A donor in a flat parabolic dot

The confinement has ω_x = 0.5 and ω_y = 2. In effective atomic units and without spin, H = ½p² + 0.125x² + 2y² − 1/r. Enclose E, the lowest level with even parity under x → −x and odd parity under y → −y, in the 2D continuum.

Bounds, including intermediate ones, are rounded outwards (lower ones down, upper ones up). Gaps and percentages come from the printed numbers.

Expanded, H = H₀ − 1/r with H₀ = ½p² + 0.125x² + 2y². Its normal modes have Ω = 0.5 along x; Ω = 2 along y, with one quantum of 2 for the odd parity. So its spectrum in the sector starts at E₀ = 3.25.

Dropping the harmonic terms leaves the Coulomb level n = 3/2, so E ≥ −2/9. Giving 0.165p² to the attraction puts its level n = 3/2 at −(2/9)/0.33. Then H₀ − 0.165p² starts at 3.25·√0.67 ≥ 2.660. Together, E ≥ 1.986. From above, the trial function r e^(−λr) with n, abs(m) = 3/2, 1 has ⟨H⟩ = 0.5λ² − (2/3)λ + 7.65625/λ², and λ = 2.2 gives E ≤ 2.536.

To prove E ≥ ε, show that H − ε has no negative eigenvalue. For a share t of the kinetic energy, write H − ε = [t(p² + λ²)/2 − 1/r] + W. The bracket is diagonal in the Sturmians, which are Coulomb functions with the common exponent λ and ⟨1/r⟩ = 1. Its entries are tλn − 1, with n = radial nodes + |m| + ½, so only the first few are negative. If W ≥ 0, then W ≥ WP(PWP)⁻¹PW for any projector P (Aronszajn), and with P on a few Sturmians that leaves a finite matrix. For one function φ, with w = ⟨s, Wφ⟩ on each Sturmian s, the determinant changes sign, so that one negative eigenvalue is lifted, if ⟨φ, Wφ⟩ + Σw²/(tλn − 1) < 0. Sturmians left out of a table have w = 0.

Take t = 0.24, λ = 2.5 and ε = 2.083. Then H₀ − 0.12p² starts at 3.25·√0.76 ≥ 2.8332. That is at least ε + tλ²/2 = 2.833, so W ≥ 0. For the single Sturmian φ with n, abs(m) = 3/2, 1,
  Wφ = [2.85/r − 5.208 + 0.125x² + 2y²]φ.
The table has each operator's element between s and φ at λ = 1. By scaling, w is their sum with the weights −5.208/2.5 = −2.0832, 0.125/2.5³ = 0.008 and 2/2.5³ = 0.128, plus 2.85 for s = φ.
s (n, abs(m)) | overlap | x² | y² | w | tλn − 1 | w²/(tλn − 1)
3/2, 1 | 3/2 | 15/8 | 45/8 | 0.4602 | −0.1 | −2.118
5/2, 1 | −√3/2 | −15√3/8 | −45√3/8 | 0.5310 | 0.5 | 0.5639
7/2, 1 | 0 | 15√6/16 | 45√6/16 | 0.9002 | 1.1 | 0.7367
7/2, 3 | 0 | 21√10/16 | −21√10/16 | −0.4981 | 1.1 | 0.2255
9/2, 1 | 0 | −3√10/16 | −9√10/16 | −0.2324 | 1.7 | 0.03177
9/2, 3 | 0 | −3√70/16 | 3√70/16 | 0.1882 | 1.7 | 0.02083
The last column and ⟨φ, Wφ⟩ = 0.4602 add up to −0.079 < 0. That lifts the bracket's only negative entry, so E ≥ 2.083.

Now P takes all Sturmians with n ≤ N. The upper bound is Rayleigh–Ritz's in the same shells, with its own λ, and both are checked in interval arithmetic.
N | functions | λ | t | lower | upper | gap/binding | seconds, given λ
3/2 | 1 | 2.5 | 0.24 | 2.083 | 2.54 | 0.41 | 0.009
5/2 | 2 | 3.5 | 0.147 | 2.101 | 2.32 | 0.20 | 0.01
7/2 | 4 | 2.7 | 0.211 | 2.115 | 2.175 | 0.053 | 0.01
11/2 | 9 | 3 | 0.1811 | 2.1253 | 2.1335 | 0.0073 | 0.02
15/2 | 16 | 4 | 0.116 | 2.12716 | 2.12853 | 0.0012 | 0.02
21/2 | 30 | 4 | 0.1159 | 2.127721 | 2.127826 | 9.4e-5 | 0.03
29/2 | 56 | 5 | 0.07926 | 2.12779105 | 2.12779176 | 6.3e-7 | 0.04
The binding energy obeys 1.12220824 ≤ E₀ − E ≤ 1.12220895, and relative gaps use its lower end. The earlier lower bounds fall short of the best upper one by 209% (free atom), 13% (shared kinetic energy) and 4.0% (one-function projection). For a host like InAs (mass 0.023, permittivity 15) the energy unit is 2.78 meV, so this level lies about 3.12 meV below E₀.

Keeping only the lowest angular momenta, at N = 21/2 and the same λ, with t searched afresh:
max abs(m) | its weight in ψ at N = 29/2 (uncertified) | lower | upper
1 | 0.9430 | 2.113 | 2.26
3 | 0.0529 | 2.1267 | 2.144
5 | 0.0038 | 2.12769 | 2.1298
7 | 3.0e-4 | 2.127691 | 2.12803

The best Ritz function's moments (uncertified), with the first trial's in brackets, are ⟨1/r⟩ ≈ 1.24 (1.47), ⟨x²⟩ ≈ 0.507 (0.258) and ⟨y²⟩ ≈ 0.655 (0.775).

Varying a factor on the confining frequencies:
factor | E₀ | binding at least | at most
0.3 | 0.975 | 0.6667 | 0.6668
0.7 | 2.275 | 0.9575 | 0.9576
1 | 3.25 | 1.1222 | 1.1223
1.4 | 4.55 | 1.3067 | 1.3069

The sector's lowest level of H + gy² is concave in g, and its slope is the mean ⟨y²⟩. So the chords between lower bounds at ±g and E ≤ 2.12779176 enclose that mean.
g | lower at g | lower at −g | mean ≥ | ≤
0.04 | 2.15386729 | 2.10147473 | 0.6518 | 0.6580
0.004 | 2.13040730 | 2.12516711 | 0.6538 | 0.6562
0.0004 | 2.12805220 | 2.12752570 | 0.651 | 0.666